An expectation value from energy bounds for a quadratic-plus-quartic potential on the half-line

(a) A particle on the half-line x > 0, with ψ(0) = 0, has H = −d²/dx² + V with V = 9x⁴ + x²/4 (ħ²/2m = 1). E₀ is its lowest energy. Enclose ⟨x⟩₀, the average in the eigenstate of energy E₀.
(b) As in (a), with V = 9x⁴ + x²/2.
(c) As in (a), with V = 9x⁴ + 4x².

Bounds are rounded outwards (lower ones down, upper ones up). Gaps and percentages come from the rounded numbers as printed.

(a) Writing ψ = xf(x) makes f a radial function in 3 dimensions, with ∇²f = f″ + 2f′/x and weight x².

If H + λO ≥ e, then E₀ + λ⟨O⟩₀ ≥ e. With an upper bound on E₀, each sign of λ bounds ⟨O⟩₀ from one side. Here O = x. Take f = (1 + 4x²/3)φ with φ = e^(−5x²/2), so that f′/φ = −20x³/3 − 7x/3. Averaging over the normalized φ², ⟨xⁿ⁺²⟩/⟨xⁿ⟩ = (n + 3)/10, so ⟨x²⟩ = 3/10, ⟨x⁴⟩ = 3/20, ⟨x⁶⟩ = 21/200 and ⟨x⁸⟩ = 189/2000. Then
  norm = ⟨16x⁴/9 + 8x²/3 + 1⟩ = 4/15 + 4/5 + 1 = 31/15
  kinetic = ⟨400x⁶/9 + 280x⁴/9 + 49x²/9⟩ = 14/3 + 14/3 + 49/30 = 329/30
  potential = ⟨16x⁸ + 220x⁶/9 + 29x⁴/3 + x²/4⟩ = 189/125 + 77/30 + 29/20 + 3/40 = 16811/3000
and E₀ ≤ (329/30 + 16811/3000)/(31/15) = 49711/6200 < 8.018. That decimal is used below.

For real W(x), integrating ‖f′ + Wf‖² by parts gives H = A†A + U, with A = d/dx + W and U = V + div W − W², where div W = W′ + 2W/x (it is enough to treat f that vanish near x = 0). As A†A ≥ 0, H ≥ inf U, and a number lies under U if the difference can be written with no negative term.

With λ = 5, V becomes 9x⁴ + x²/4 + 5x. For W = 7x/2,
  div W = 21/2 and W² = 49x²/4
  U = 9x⁴ − 12x² + 5x + 21/2
  U − 51/5 = 9x⁴ − 12x² + 5x + 3/10 = (x − 7/10)²(9x² + 63x/5 + 23/100) + (x − 213/500)² + 91/15625 ≥ 0
so H + 5O ≥ 51/5 = 10.2. Hence ⟨O⟩₀ ≥ (51/5 − 8.018)/5 = 1091/2500 > 0.436.

With λ = −5, V becomes 9x⁴ + x²/4 − 5x. For W = 47x²/16 + 9/16,
  div W = 47x/4 + 9/(8x) and W² = 2209x⁴/256 + 423x²/128 + 81/256
  U = 95x⁴/256 − 391x²/128 + 27x/4 − 81/256 + 9/(8x)
  x(U − 9/2) = 95x⁵/256 − 391x³/128 + 27x²/4 − 1233x/256 + 9/8 = (x − 3/5)²[(x − 3/2)²(95x/256 + 335/256) + 395x/3072 + 185/1024] + x⁴/4 + x³/120 ≥ 0
so H − 5O ≥ 9/2 = 4.5. Hence ⟨O⟩₀ ≤ (9/2 − 8.018)/(−5) = 1759/2500 < 0.704.

So 0.436 ≤ ⟨x⟩₀ ≤ 0.704, a gap of 111% of the observable's standard deviation (0.241). Numerically (uncertified) ⟨x⟩₀ ≈ 0.6099. On the same scale the lower bound misses it by 72%, and the upper by 39%.

(b) Take f = (1 + 4x²/3)φ with φ = e^(−5x²/2), so that f′/φ = −20x³/3 − 7x/3. Averaging over the normalized φ², ⟨xⁿ⁺²⟩/⟨xⁿ⟩ = (n + 3)/10, so ⟨x²⟩ = 3/10, ⟨x⁴⟩ = 3/20, ⟨x⁶⟩ = 21/200 and ⟨x⁸⟩ = 189/2000. Then
  norm = ⟨16x⁴/9 + 8x²/3 + 1⟩ = 4/15 + 4/5 + 1 = 31/15
  kinetic = ⟨400x⁶/9 + 280x⁴/9 + 49x²/9⟩ = 14/3 + 14/3 + 49/30 = 329/30
  potential = ⟨16x⁸ + 224x⁶/9 + 31x⁴/3 + x²/2⟩ = 189/125 + 196/75 + 31/20 + 3/20 = 4369/750
and E₀ ≤ (329/30 + 4369/750)/(31/15) = 6297/775 < 8.126. That decimal is used below.

With λ = 5, V becomes 9x⁴ + x²/2 + 5x. For W = 7x/2,
  div W = 21/2 and W² = 49x²/4
  U = 9x⁴ − 47x²/4 + 5x + 21/2
  U − 83/8 = 9x⁴ − 47x²/4 + 5x + 1/8 = (x − 2/3)²(9x² + 12x + 1/4) + 1/72 ≥ 0
so H + 5O ≥ 83/8 = 10.375. Hence ⟨O⟩₀ ≥ (83/8 − 8.126)/5 = 2249/5000 > 0.449.

With λ = −5, V becomes 9x⁴ + x²/2 − 5x. For W = 59x²/20 + 3/5,
  div W = 59x/5 + 6/(5x) and W² = 3481x⁴/400 + 177x²/50 + 9/25
  U = 119x⁴/400 − 76x²/25 + 34x/5 − 9/25 + 6/(5x)
  x(U − 4153/900) = 119x⁵/400 − 76x³/25 + 34x²/5 − 4477x/900 + 6/5 = (x − 2/3)²[(x − 4/3)²(119x/400 + 119/100) + x/900 + 2591/7200] + (539/864)(x − 2/5)² ≥ 0
so H − 5O ≥ 4153/900 > 4.614. Hence ⟨O⟩₀ ≤ (4153/900 − 8.126)/(−5) = 7901/11250 < 0.703.

So 0.449 ≤ ⟨x⟩₀ ≤ 0.703, a gap of 105% of the observable's standard deviation (0.241). Numerically (uncertified) ⟨x⟩₀ ≈ 0.6076. On the same scale the lower bound misses it by 66%, and the upper by 40%.

(c) Take f = (1 + 9x²/8)φ with φ = e^(−21x²/8), so that f′/φ = −189x³/32 − 3x. Averaging over the normalized φ², ⟨xⁿ⁺²⟩/⟨xⁿ⟩ = 2(n + 3)/21, so ⟨x²⟩ = 2/7, ⟨x⁴⟩ = 20/147, ⟨x⁶⟩ = 40/441 and ⟨x⁸⟩ = 80/1029. Then
  norm = ⟨81x⁴/64 + 9x²/4 + 1⟩ = 135/784 + 9/14 + 1 = 1423/784
  kinetic = ⟨35721x⁶/1024 + 567x⁴/16 + 9x²⟩ = 405/128 + 135/28 + 18/7 = 9459/896
  potential = ⟨729x⁸/64 + 405x⁶/16 + 18x⁴ + 4x²⟩ = 1215/1372 + 225/98 + 120/49 + 8/7 = 9293/1372
and E₀ ≤ (9459/896 + 9293/1372)/(1423/784) < 9.549. That decimal is used below.

With λ = 6, V becomes 9x⁴ + 4x² + 6x. For W = 33x/8,
  div W = 99/8 and W² = 1089x²/64
  U = 9x⁴ − 833x²/64 + 6x + 99/8
  U − 197/16 = 9x⁴ − 833x²/64 + 6x + 1/16 = (x − 7/10)²(9x² + 63x/5 + 25/196) + 6807x²/78400 + 4x/875 ≥ 0
so H + 6O ≥ 197/16 > 12.312. Hence ⟨O⟩₀ ≥ (197/16 − 9.549)/6 = 5527/12000 > 0.460.

With λ = −6, V becomes 9x⁴ + 4x² − 6x. For W = 7x²/4 + 31x/16,
  div W = 7x + 93/16 and W² = 49x⁴/16 + 217x³/32 + 961x²/256
  U = 95x⁴/16 − 217x³/32 + 63x²/256 + x + 93/16
  U − 91/16 = 95x⁴/16 − 217x³/32 + 63x²/256 + x + 1/8 = x(x − 3/4)²(95x/16 + 17/8) + (3/32)(x − 25/24)² + 143/6144 ≥ 0
so H − 6O ≥ 91/16 > 5.687. Hence ⟨O⟩₀ ≤ (91/16 − 9.549)/(−6) = 7723/12000 < 0.644.

So 0.460 ≤ ⟨x⟩₀ ≤ 0.644, a gap of 79% of the observable's standard deviation (0.232). Numerically (uncertified) ⟨x⟩₀ ≈ 0.5784. On the same scale the lower bound misses it by 51%, and the upper by 28%.